Spin-polarized electrons in the n = 1 Landau level at ν = 2/7 with Coulomb repulsion: bounds in the thermodynamic limit

Spin-polarized electrons are restricted to the n = 1 Landau level of the infinite plane, at filling ν = 2/7. In units of the magnetic length ℓ and e²/ℓ, the potential's Fourier transform is 2πf(q)/q with f = 1, the level's form factor is F(q) exp(−q²/4) with F = 1 − (1/2) q², and a uniform background cancels the q = 0 term. Bound e, the least energy per particle of a translation-invariant state.

Bounds are rounded outwards (lower ones down, upper ones up). Gaps come from the printed numbers.

A full level has the exchange energy −X, with X = ½∫ f F² exp(−q²/2) dq ≈ 0.47000 (rounded up), and uniform Hartree–Fock has e₀ = −νX ≈ −0.1343. Fourier components b_G of the local filling add Σ b_G² U(G)/(2ν), where U is the direct minus the exchange potential. These periodic states (the crystals are triangular), averaged over translations, bound e from above. Each shows its first shells with |b_G| > 0.002, with U at the unrounded G, and r collects the other shells and the rounding.
Stripes of wave number 1.25, G ≈ 1.25, 2.50, 3.75: e₀ + (7/4)·[2·0.249²·(−0.516) + 2·0.155²·(−0.408) + 2·0.046²·(−0.310) + r] ≤ −0.287, with r ≈ −0.0027.
Electron crystal, G ≈ 1.44, 2.49, 2.88: e₀ + (7/4)·[6·0.170²·(−0.505) + 6·0.060²·(−0.409) + 6·0.036²·(−0.390) + r] ≤ −0.3092, with r ≈ −0.00053.
Two-electron bubbles, G ≈ 1.02, 1.76, 2.04: e₀ + (7/4)·[6·0.163²·(−0.462) + 6·0.029²·(−0.459) + 6·0.004²·(−0.430) + r] ≤ −0.292, with r ≈ −0.0145.
Three-electron bubbles, G ≈ 0.83, 1.44, 1.66: e₀ + (7/4)·[6·0.162²·(−0.306) + 6·0.024²·(−0.505) + 6·0.009²·(−0.473) + r] ≤ −0.248, with r ≈ −0.015.

The pair projector on relative angular momentum m has the Fourier transform 4π L_m(q²) exp(−q²/2), with Laguerre's L_m. A positive-definite interaction costs at least its Hartree energy less its self-energy, which for that projector is ν − (−1)^m per particle. Pairs with even m don't occur, so their energies can be changed freely, and the others can be lowered. So add any pair energies w_m with w_m ≤ 0 for odd m and P(q) = f F² + 2q Σ w_m L_m(q²) ≥ 0 for q ≥ 0. Then e ≥ −X − (5/7) Σ_even w_m + (9/7) Σ_odd w_m.
With w₀, …, w₄ = −0.104, −0.0025, −0.0981, −0.0136, 0.0001, Σ w_m L_m(x) = −0.2181 + 0.2391 x − 0.1383 x²/2! + 0.0132 x³/3! + 0.0001 x⁴/4!, at x = q². An exact root count shows P ≥ 0, with local minima of 0.00038 at q ≈ 1.48 and 0.014 at q ≈ 2.90. So e ≥ −0.47 + (−5/7)·(−0.202) + (9/7)·(−0.0161) ≥ −0.3465.

The table gives the best such bound, with w_m to six places, as more m are used, so its rows are separate certificates that can beat the more coarsely rounded working above. It also describes the dual optimum (uncertified): the rings where P = 0, which carry all its structure factor, and its pairs per particle in each channel, which would be 4/7 without correlations.
m ≤ | e ≥ | gap | first rings, q | pairs, m = 1, 3, … | time
0 | −0.4700 | 92% | – | – | 40 ms
2 | −0.4700 | 92% | – | – | 0.1 s
4 | −0.3461 | 21% | 1.48, 2.91 | 0, 0 | 0.3 s
6 | −0.3430 | 19% | 1.46, 2.68, 3.83 | 0, 0, 1.07 | 0.2 s
8 | −0.3430 | 19% | 1.46, 2.68, 3.83 | 0, 0, 1.07, 3.00 | 0.2 s
12 | −0.3426 | 19% | 1.45, 2.56, 3.29 | 0, 0, 1.25, 2.13 | 0.4 s
20 | −0.3422 | 19% | 1.44, 2.31, 2.86 | 0, 0, 1.37, 1.78 | 0.8 s
32 | −0.3422 | 19% | 1.44, 2.28, 2.80 | 0, 0, 1.37, 1.78 | 0.8 s
So −0.3422 ≤ e ≤ −0.3092, with the lower bound from the row m ≤ 20, whose own certificate isn't printed. Gaps are shares of e₀ − (−0.3092) = 0.1749, and include the trial state's error.

Other fillings, with m ≤ 20:
ν | e ≥ | e ≤ | best state tried
1/6 | −0.2883 | −0.2745 | electron crystal
1/4 | −0.3307 | −0.3025 | electron crystal
1/3 | −0.3545 | −0.3164 | electron crystal
2/5 | −0.3691 | −0.3322 | two-electron bubbles
1/2 | −0.3896 | −0.3533 | two-electron bubbles